Delsarte–Yudin bounds for 112 particles on the sphere S⁵ with the logarithmic repulsion −ln r

N = 112 classical particles lie on the unit sphere in ℝ⁶, and r is the chord between two. The energy E sums −ln r over all 6216 pairs, and E₀ is its minimum.

Bounds are rounded outwards (lower ones down, upper ones up). Gaps come from the printed bounds, and shares of the gap are rounded so that they add up.

With t = x·y = 1 − r²/2, a pair has f(t) = −½ ln(2 − 2t). The zonal polynomials of S⁵ are P₁ = t, P₂ = (6t² − 1)/5, P₃ = (8t³ − 3t)/5, P₄ = (80t⁴ − 48t² + 3)/35, P₅ = (24t⁵ − 20t³ + 3t)/7, P₆ = (112t⁶ − 120t⁴ + 30t² − 1)/21, … By the addition theorem, each structure factor S_k = 1 + (1/56) Σ_pairs P_k(t) is a sum of squares. For h = Σ c_k P_k,
E = 6272 c₀ − 56 h(1) + Σ_pairs (f − h) + 56 Σ_(k≥1) c_k S_k,
so E₀ ≥ 6272 c₀ − 56 h(1) if h ≤ f and c₁, c₂, … ≥ 0.

Where should h touch f? The uniform moments are ⟨t^j⟩ = 0, 1/6, 0, 1/16, 0, 1/32, 0, … If S₁ to S_m vanished, a particle's 111 partners would have Σ t^j = 112⟨t^j⟩ − 1 = −1, 53/3, −1, 6, −1, 5/2, −1, … up to j = m. Rule m, the Gauss or Radau quadrature for these sums, puts w partners at each root t of a polynomial. As f's derivatives are nonnegative, its Hermite interpolant there is an h ≤ f. Each has c_k ≥ 0, and proves E₀ ≥ 56 Σ w f. The last column is the rule's own 1 + Σ w P_(m+1)(t), which no real configuration can make negative. All entries are calculated from the unrounded t and w.
m | polynomial | t (w) | f(t) | lower bound | S_(m+1)
1 | 111t + 1 | −0.009 (111) | −0.3511 | −2183 | −21
2 | (t + 1)(33t − 5) | −1 (15.47), 5/33 (95.53) | −0.6931, −0.2644 | −2016 | −23
3 | 63t² + 3t − 10 | −0.423 (53.44), 0.375 (57.56) | −0.5229, −0.1113 | −1923.9 | −7.2
4 | (t + 1)(40t² − 7t − 5) | −1 (3.78), −0.277 (62.68), 0.452 (44.54) | −0.6931, −0.4687, −0.04609 | −1906.8 | −7.0
5 | 136t³ + 24t² − 45t − 3 | −0.640 (21.31), −0.065 (58.56), 0.529 (31.13) | −0.5939, −0.3782, 0.02938 | −1897.63 | −1.9
6 | (t + 1)(10t³ − 3t) | −1 (1), −0.548 (27.78), 0 (54.44), 0.548 (27.78) | −0.6931, −0.5650, −0.3466, 0.05016 | −1896.296 | 0
The rule for m = 7 is the same. Rule 6 has S₈ = 5.7, S₉ = 0, S₁₀ = −0.50, S₁₁ = 0, S₁₂ = 2.6.

For an explicit h of degree 5, round the nodes to −0.6, −0.6, −0.1, −0.1, 0.5, 0.5 (doubled where h is tangent). Calculated unrounded and shown to 6 decimals, f's divided differences are
order 0: −0.581575, −0.581575, −0.394229, −0.394229, 0, 0
order 1: 0.3125, 0.374693, 0.454545, 0.657048, 1
order 2: 0.124387, 0.159704, 0.337504, 0.571587
order 3: 0.070634, 0.161636, 0.390138
order 4: 0.082729, 0.207729
order 5: 0.113636
h = −0.581575 + 0.3125(t + 0.6) + 0.124387(t + 0.6)² + 0.070634(t + 0.6)²(t + 0.1) + 0.082729(t + 0.6)²(t + 0.1)² + 0.113636(t + 0.6)²(t + 0.1)²(t − 0.5)
= −0.34666 + 0.498254t + 0.241562t² + 0.176228t³ + 0.185002t⁴ + 0.113636t⁵
= −0.294837 + 0.585647 P₁ + 0.293803 P₂ + 0.169328 P₃ + 0.080938 P₄ + 0.033144 P₅.
Here f − h = (t + 0.6)²(t + 0.1)²(t − 0.5)² f⁽⁶⁾(ξ)/720 ≥ 0, h(1) = 0.868023 and E₀ ≥ −1897.9.

Rule 6 violates S₁₀ ≥ 0. Linear programs go further, with h ≤ f proved in interval arithmetic.
degree | k > 6 held at S_k ≈ 0 | nearest shells t (w) with w ≥ 0.01, uncertified | lower bound | next S_k ≤ −0.002 (k ≤ 22) | seconds
10 | 10 | −0.263 (8.91), 0.021 (49.59), 0.55 (27.31) | −1896.212 | S₁₁ = −0.23 | 0.06
11 | 9, 10, 11 | −0.152 (14.9), 0.038 (42.45), 0.551 (27.17) | −1896.198 | S₁₅ = −0.11 | 0.06
15 | 9, 10, 11, 15 | −0.108 (20), 0.05 (36.57), 0.551 (27.11) | −1896.192 | – | 0.07

The best of 581 numerical descents has, numerically, 25 kinds of site, with t from −0.996 to 0.674. Its verified energy gives −1896.192 ≤ E₀ ≤ −1895.483. Random positions average −1813.00, so the correlation energy (the amount that the upper bound saves) is 82.48. Relative to the correlation energy, the gap is 349% at degree 1, 146% at 2, 34% at 3, 14% at 4, 2.6% at 5, 0.99% at 6, 0.88% at 10, 0.87% at 11 and 0.86% at 15.

Of the remaining gap of 0.709, Σ (f − h) supplies 56.3% (all shares are uncertified, and from unrounded values). Here the trial's pairs are assigned to the relaxed optimum's nearest shell in t:
r | partners, relaxed | partners, trial | share of gap
0.948 | 27.1 | 29.05 | 48.6%
1.378 | 36.6 | 32.59 | 1.8%
1.489 | 20.0 | 20.86 | 0.2%
1.719 | 4.32 | 13.36 | 0.1%
1.773 | 22.1 | 14.07 | 2.3%
2.000 | 0.93 | 1.07 | 3.3%
The S_k supply 43.7%, with 4.5% from those that the next table leaves out. Forbidding P_k at degree 15 adds the last column to the relative gap. A 0 means zero within the solvers' tolerance.
k | c_k | relaxed S_k | trial S_k | share of gap | loss
1 | 0.589 | 0 | 0 | 0% | 1800%
2 | 0.304 | 0 | 7.0×10⁻⁵ | 0.2% | 294%
4 | 0.102 | 0 | 0.0022 | 1.8% | 30%
5 | 0.0476 | 0 | 0.014 | 5.4% | 10%
6 | 0.0138 | 0 | 0.14 | 15.6% | 1.2%
7 | 0 | 0.27 | 0.92 | 0% | 0
8 | 0 | 5.2 | 3.8 | 0% | 0
9 | 0.00119 | 0 | 0.42 | 4.0% | 0.0018%
10 | 0.00384 | 0 | 0.19 | 5.6% | 0.13%
15 | 0.00105 | 0 | 0.79 | 6.6% | 0.0071%

No slack term can exceed the gap, so a ground state has every r ≥ 0.2 (by interval bounds on the last f − h; the trial's least is 0.808) and S₁ ≤ 0.709/(56c₁) ≤ 0.022, or |Σx| ≤ 1.6.